Torsional levels of pyrimidine-5-carbaldehyde

Let φ be the C–C–C–O dihedral angle of pyrimidine-5-carbaldehyde (SMILES O=Cc1cncnc1). In cm⁻¹, on 2π-periodic functions,

H = −(d/dφ)F(d/dφ) + V, F = 1.85 + 0.1 cos 2φ,
V = 1054 − 1110 cos 2φ + 56 cos 4φ.

V was fitted to MP2/def2-TZVP energies along a relaxed scan (rms error 4 cm⁻¹), and F to the inverse reduced moment of inertia; the rounded numbers define H. Let E₀ < E₁ < … be the levels whose states are even in φ and have period π. Bound the ground level E₀ and the spacings above it, and find what they prove about the shape of pyrimidine-5-carbaldehyde. All claims are about this model, not about experiment.

Bounds, including derived ones, the tabulated min U and any figure marked "at least" or "at most", are rounded outwards (lower ones down, upper ones up). Percentages come from the printed numbers.

Between 0° and 90°, V peaks at 90° (2220.0). The well at 0° has V = 0.000 and V″ = 3544.00, so its harmonic quantum is √(2·1.95000·3544.00) = 117.565 and its harmonic ground level 58.783.

For any S(φ), Barta's inequality with exp S gives E₀ ≥ min U, where U = V − (FS′)′ − FS′². A cosine series S makes U a polynomial in cos 2φ, whose minimum is checked by Sturm's theorem.

S = 7.4 cos 2φ gives U ≈ 851.39 − 1060.72 cos 2φ + 261.57 cos 4φ + 5.48 cos 6φ, with the minimum 57.20 at 7°.

S = 10.0471 cos 2φ − 0.63804 cos 4φ gives a U with the minima 58.4605 at 0° and 58.4607 at 13°.

S = 11.177925 cos 2φ − 1.09301 cos 4φ + 0.077158 cos 6φ gives a U with the minima 58.50161 at 5° and 58.50166 at 17°.

cosines in S | best min U found | distance to the upper bound 58.503934, relative to the zero-point energy 58.5 | time
1 | 57.2 | 2.2% | 80 ms
2 | 58.460 | 0.075% | 100 ms
3 | 58.5016 | 0.0040% | 200 ms
4 | 58.50376 | 0.00030% | 300 ms

Excited levels need another argument. Keep cos mφ for even m ≤ M. Within the omitted waves H ≥ 1.75m², and only the first 2 of them couple back, so a finite matrix bounds every level from below. That floor passes E₁ only from m ≈ √(291.3/1.75) = 12.9. The upper ends are Ritz values, and the results after this table use M = 36. Rows that would repeat the one above are left out.

M | E₀ | E₁ | time
6 | [−182, 86] | [124, 639] | 5 ms
12 | [34, 60] | [71, 316] | 5 ms
18 | [58.5018, 58.5049] | [289.9, 291.6] | 6 ms
24 | [58.503933, 58.503935] | [291.29167, 291.29191] | 8 ms
30 | [58.503933, 58.503934] | [291.291812, 291.291813] | 10 ms

In this table Barta's bound with 4 cosines is passed at M = 24. The lowest harmonic level, 58.783, is too high by at least 0.27.

With E₁ in [291.291812, 291.291813], the spacing E₁ − E₀ is 232.78 to 232.79. The same truncation works in the other sectors, where the bounds are subtracted before rounding. Among sin mφ with even m, the lowest level is 116.81 to 116.82 above E₀. Among cos mφ with odd m, the lowest level is at most 8×10⁻¹⁰ above E₀. Among sin mφ with odd m, the lowest level is 116.81 to 116.82 above E₀. E₀ is about 2161.5 below the lowest peak, at 90°.

Gaps and ratios use the printed bounds unless stated. Intermediate decimals and uncertified values are each rounded from full precision.